Weighted Anderson clusters for the spin-½ Heisenberg three-leg ladder

Each cell n ∈ ℤ has spins aₙ, bₙ and cₙ of length ½ (ħ = 1), and

H = Σₙ [aₙ·aₙ₊₁ + bₙ·bₙ₊₁ + cₙ·cₙ₊₁ − 0.25 (aₙ·bₙ + bₙ·cₙ)].

Bound the ground-state energy per cell, e, by sharing each coupling among its copies in a finite cluster, equally and then optimally.

Gaps and percentage ranges come from the printed, rounded bounds, and the ranges are rounded outwards (lower ends down, upper ends up).

If the translates of K add up to H, then e is at least K's lowest level. All bounds are verified and rounded outwards. On the consecutive sites a₁, b₁, c₁, a₂, b₂, c₂ (written a₁…c₂), equal shares give

K = a₁·a₂ + b₁·b₂ + c₁·c₂ − (1/8) (a₁·b₁ + a₂·b₂ + b₁·c₁ + b₂·c₂).

The sectors of K begin at −2.261 for total spin 0 (5 multiplets), −1.342 for 1 (9), −0.375 for 2 (5) and 0.625 for 3 (1). The lowest is a root of 64λ³ + 168λ² + 54λ + 3. So e ≥ −2.261.

On a₁…c₃, equal shares give

K = (1/2) (a₁·a₂ + a₂·a₃ + b₁·b₂ + b₂·b₃ + c₁·c₂ + c₂·c₃) − (1/12) (a₁·b₁ + a₂·b₂ + a₃·b₃ + b₁·c₁ + b₂·c₂ + b₃·c₃).

The sectors of K begin at −1.507 for total spin ½ (42 multiplets), −1.553 for 3/2 (48), −0.854 for 5/2 (27), −0.125 for 7/2 (8) and 0.625 for 9/2 (1). So e ≥ −1.553.

The lowest multiplet has ⟨a₁·b₁⟩ = 0.15, ⟨a₂·b₂⟩ = 0.08 and ⟨a₃·b₃⟩ = 0.15; ⟨b₁·c₁⟩ = 0.15, ⟨b₂·c₂⟩ = 0.08 and ⟨b₃·c₃⟩ = 0.15. To first order, moving part of a negative coupling to a copy with a lower mean raises the level. Optimizing and rounding gives

K = 0.5 a₁·a₂ + 0.5 a₂·a₃ + 0.5 b₁·b₂ + 0.5 b₂·b₃ + 0.5 c₁·c₂ + 0.5 c₂·c₃ + 0.04 a₁·b₁ − 0.33 a₂·b₂ + 0.04 a₃·b₃ + 0.04 b₁·c₁ − 0.33 b₂·c₂ + 0.04 b₃·c₃.

The sectors of K begin at −1.5254 for total spin ½, −1.522 for 3/2, −0.844 for 5/2, −0.125 for 7/2 and 0.625 for 9/2. So e ≥ −1.526. This cluster's −1.523 in the table below uses the shares before rounding.

Matrix-product states of bond dimension χ give e ≤ −1.030 (χ = 2), −1.239 (χ = 4), −1.341 (χ = 8), −1.355 (χ = 16), −1.365 (χ = 32) and −1.367 (χ = 48). For 11 of the 25 clusters tried, picked by their results, the table has the lower bound with equal shares, that level's total spin, and the bound with optimized shares. A gap is the distance to −1.367 as a fraction of |e| ≈ 1.367.

cluster | spins | states | equal shares | total spin | gap | optimized | gap | time
a₁…c₂ | 6 | 64 | −2.261 | 0 | 65% | −2.261 | 65% | 0.01 s
a₁…a₃ | 7 | 128 | −2.012 | ½ | 47% | −2.012 | 47% | 0.01 s
c₁…a₄ | 8 | 256 | −1.769 | 0 | 29% | −1.766 | 29% | 0.03 s
a₁…c₃ | 9 | 512 | −1.553 | 3/2 | 14% | −1.523 | 11% | 0.03 s
a₁…a₄ | 10 | 1024 | −1.576 | 1 | 15% | −1.522 | 11% | 0.1 s
b₁…b₄ | 10 | 1024 | −1.572 | 0 | 15% | −1.527 | 12% | 0.1 s
c₁…c₄ | 10 | 1024 | −1.576 | 1 | 15% | −1.522 | 11% | 0.1 s
a₁…b₄ | 11 | 2048 | −1.598 | ½ | 17% | −1.521 | 11% | 0.2 s
a₁…c₄ | 12 | 4096 | −1.635 | 0 | 20% | −1.521 | 11% | 0.6 s
a₁…a₅ | 13 | 8192 | −1.579 | ½ | 16% | −1.489 | 8.9% | 0.9 s
a₁…b₅ | 14 | 16384 | −1.534 | 1 | 12% | −1.459 | 6.7% | 3 s

So −1.459 ≤ e ≤ −1.367. The lower bound comes from the row a₁…b₅, by a separate certificate that is not printed. Optimized, a₁…c₃ already beats the −1.534 of 14 spins with equal shares. On a₁…b₄ optimizing gains 0.077. With the rest kept equal, reweighting aₙ·aₙ₊₁, bₙ·bₙ₊₁ and cₙ·cₙ₊₁ alone recovers 87% of the unrounded gain; aₙ·bₙ and bₙ·cₙ alone, 3% (separate gains need not add up).

On a₁…b₅, the rounded shares below, listed from left to right, prove e ≥ −1.461. This cluster's −1.459 in the table above uses the shares before rounding. At the optimum, some state of the lowest level gives all copies of a term one mean. The means are uncertified.

term | copies' means at equal shares | new shares | common mean at the optimum | trial state
aₙ·aₙ₊₁ | −0.57, −0.38, −0.38, −0.57 | 0.16, 0.34, 0.34, 0.16 | −0.462 | −0.436
bₙ·bₙ₊₁ | −0.57, −0.38, −0.38, −0.57 | 0.17, 0.34, 0.33, 0.16 | −0.457 | −0.431
cₙ·cₙ₊₁ | −0.67, −0.26, −0.67 | 0.21, 0.5, 0.29 | −0.494 | −0.436
aₙ·bₙ | 0.12, 0.08, 0.13, 0.08, 0.12 | 0.03, −0.11, −0.1, −0.1, 0.03 | 0.096 | 0.128
bₙ·cₙ | 0.09, 0.07, 0.08, 0.07 | 0.02, −0.11, −0.13, −0.03 | 0.087 | 0.128

The classical energy is −0.875, so fluctuations deepen it by 56.2 to 66.8%. Linear spin-wave theory gives −1.2976, above [−1.459, −1.367].